The best shape of cluster for the mass-imbalanced Hubbard model on the honeycomb lattice at n = 3/4

Spin-½ electrons move on an infinite two-dimensional lattice with sites A and B in each cell. Each cell's bonds, with the far end's cell offset in brackets, are A–B, B–A(1,0), B–A(0,1). Each site has three bonds.

  H = Σ_bonds [−t↑ T↑_ij − t↓ T↓_ij] + Σ_sites U d_i,

with T↑_ij = c†_i↑ c_j↑ + h.c., T↓_ij = c†_i↓ c_j↓ + h.c., n_i = n_i↑ + n_i↓ and d_i = n_i↑ n_i↓. Here t↑ = 1, t↓ = 0.6 and U = 4. There are n = 3/4 electrons per site, or 3/2 per cell, with any magnetization, and e is the ground-state energy per site.

Which of these clusters of six sites gives the highest lower bound on e? Sites are named by position, so B10 is site B of cell (1,0).
  (a) A00 B00 A01 B01 B10 A11
  (b) A00 B00 A01 B01 A10 A11
  (c) A00 B00 A01 B01 A10 B10
  (d) A01 B01 A02 B10 A11 B11
  (e) B00 A01 B01 A10 B10 A11

Bounds are rounded outwards (lower ones down, upper ones up). Gaps come from the printed numbers.

Averaging a ground state over the lattice's symmetries keeps its energy and gives equivalent terms equal means. All sites are equivalent. So if a cluster operator h has the same total coefficient, for each type of term, as one cell of H − μ Σ n_i, then 2e − 1.5μ = ⟨h⟩, which is at least the lowest level λ of h over all sectors of particle number and Sᶻ. Each bound has its own best μ, and a cluster's means refer to a mixture of the lowest states of h with the right density. A cell has three bonds, so with the sites numbered as listed, equal weights are:
cluster | bonds | shape | weight of a bond | of a site
(a) | 12 23 34 46 56 | path | 3/5 | 1/3
(b) | 12 23 25 34 46 | tree | 3/5 | 1/3
(c) | 12 23 25 34 56 | tree | 3/5 | 1/3
(d) | 12 23 25 45 56 | tree | 3/5 | 1/3
(e) | 12 14 23 36 45 56 | 6-ring | 1/2 | 1/3

Upper bounds come from trial states. Uncorrelated sites, filled at random so as to minimize just the on-site terms, have energy 0. A Hartree–Fock state in a doubled cell (local spins up to 0.34, a net spin of 0.12 per site, densities that differ by up to 0.43 on equivalent sites) gives e ≤ −0.6532. Separate strips holding 11/12 of the bonds, in matrix-product states of bond dimension 120, give e ≤ −0.6841. A gap is the distance from a lower bound to −0.6841, relative to the energy 0.6841 gained over the uncorrelated sites.

Each bound is at its best μ. N lists the particle numbers in one optimal mixture, with uncertified probabilities.
cluster | equal weights | optimized weights | gap | N | seconds
(a) | −1.1235 | −1.0776 | 58% | 4 (0.50), 5 (0.50) | 1
(b) | −1.0825 | −0.9781 | 43% | 4 (0.512), 5 (0.475), 6 (0.013) | 2
(c) | −1.1108 | −0.9715 | 42% | 4 (0.50), 5 (0.50) | 1
(d) | −1.0446 | −0.9479 | 39% | 4 (0.50), 5 (0.50) | 0.9
(e) | −1.0185 | −1.0185 | 49% | 4 (0.50), 5 (0.50) | 0.7

Cluster (d) is best after optimization, while with equal weights (e) is best. More bonds do not settle it: (e) has 6, against 5 in (d). Reweighting helps (c) most, by 0.1393.

The weights of (a), at μ = 0.29, round to
  h = −0.33(T↓_12 + T↓_56)/2 − 0.89(T↓_23 + T↓_46)/2 − 0.58 T↓_34 − 0.64(T↑_12 + T↑_56)/2 − 1.45(T↑_23 + T↑_46)/2 − 0.91 T↑_34 + 0.68(d_1 + d_5)/2 + 2.73(d_2 + d_6)/2 + 4.59(d_3 + d_4)/2 − 0.04(n_1 + n_5)/2 − 0.19(n_2 + n_6)/2 − 0.35(n_3 + n_4)/2.
With 0, 1, 2, … electrons the lowest levels are about 0.00, −1.48, −2.13, −2.51, −2.590, −2.590, −2.42, −2.02, −1.52, −0.31, 1.31, 3.55, 6.84. The proved minimum gives e ≥ [−2.5902 + 0.29 × 1.5]/2 = −1.0776.

The weights of (c), at μ = 0.51, round to
  h = −0.43 T↓_12 − 1.09(T↓_23 + T↓_25)/2 − 0.28(T↓_34 + T↓_56)/2 − 0.83 T↑_12 − 1.9(T↑_23 + T↑_25)/2 − 0.27(T↑_34 + T↑_56)/2 + 0.7 d_1 + 4.22 d_2 + 2.71(d_3 + d_5)/2 + 0.37(d_4 + d_6)/2 − 0.09 n_1 − 0.57 n_2 − 0.38(n_3 + n_5)/2 + 0.02(n_4 + n_6)/2.
The levels are about 0.00, −1.96, −2.54, −2.669, −2.711, −2.709, −2.64, −2.39, −2.08, −1.40, −0.36, 1.57, 5.96. The proved minimum gives e ≥ [−2.7107 + 0.51 × 1.5]/2 ≥ −0.9729. A separate certificate, not shown, has less rounded coefficients, and its own minimum over all particle numbers gives −0.9715.

For (d), at μ = 0.65, h is the sum over rows of the coefficient times the average of the operators.
operators | equal share | mean at equal shares (uncertified) | optimized coefficient, rounded
T↑_ij, total −3:
  T↑_12, T↑_23, T↑_45, T↑_56 | 4/5 | 0.60 | −1.95
  T↑_25 | 1/5 | 0.33 | −1.05
T↓_ij, total −1.8:
  T↓_12, T↓_23, T↓_45, T↓_56 | 4/5 | 0.57 | −1.11
  T↓_25 | 1/5 | 0.35 | −0.69
d_i, total 8:
  d_1, d_3, d_4, d_6 | 2/3 | 0.03 | 1.73
  d_2, d_5 | 1/3 | 0.12 | 6.27
n_i, total −1.3:
  n_1, n_3, n_4, n_6 | 2/3 | 0.70 | −0.43
  n_2, n_5 | 1/3 | 0.84 | −0.87
The levels are about 0.00, −1.77, −2.39, −2.73, −2.871, −2.871, −2.850, −2.58, −2.31, −1.77, −1.01, 1.52, 5.40. The proved minimum gives e ≥ [−2.8711 + 0.65 × 1.5]/2 ≥ −0.9481. A separate certificate with less rounded coefficients gives −0.9479. Equal weights let ⟨T↑_12⟩ exceed ⟨T↑_25⟩ by 0.27, and the optimum brings both to about 0.51.

The gap 0.2638 of (d) splits among the terms of H by the difference of their uncertified means:
term | coefficient per site | mean in the bound | in the best trial state | part of the gap
T↑_ij | −1.5 | 0.5128 | 0.3690 | 0.216
T↓_ij | −0.9 | 0.4453 | 0.3497 | 0.086
d_i | 4 | 0.0555 | 0.0460 | −0.038

Two shapes can share H, each adding its own λ. Pairing (d) with (a), (b), (c) or (e) gains nothing at this precision.

Result: −0.9479 ≤ e ≤ −0.6841, a gap of 39%. The lower bound comes from the separate certificate for cluster (d). The best mean-field energy found, −0.6532, is too high by 0.0309 to 0.2947.

With U tripled, the optimized bounds become (a) −0.8149, (b) −0.7651, (c) −0.7629, (d) −0.7410 and (e) −0.7839, so the lead is unchanged.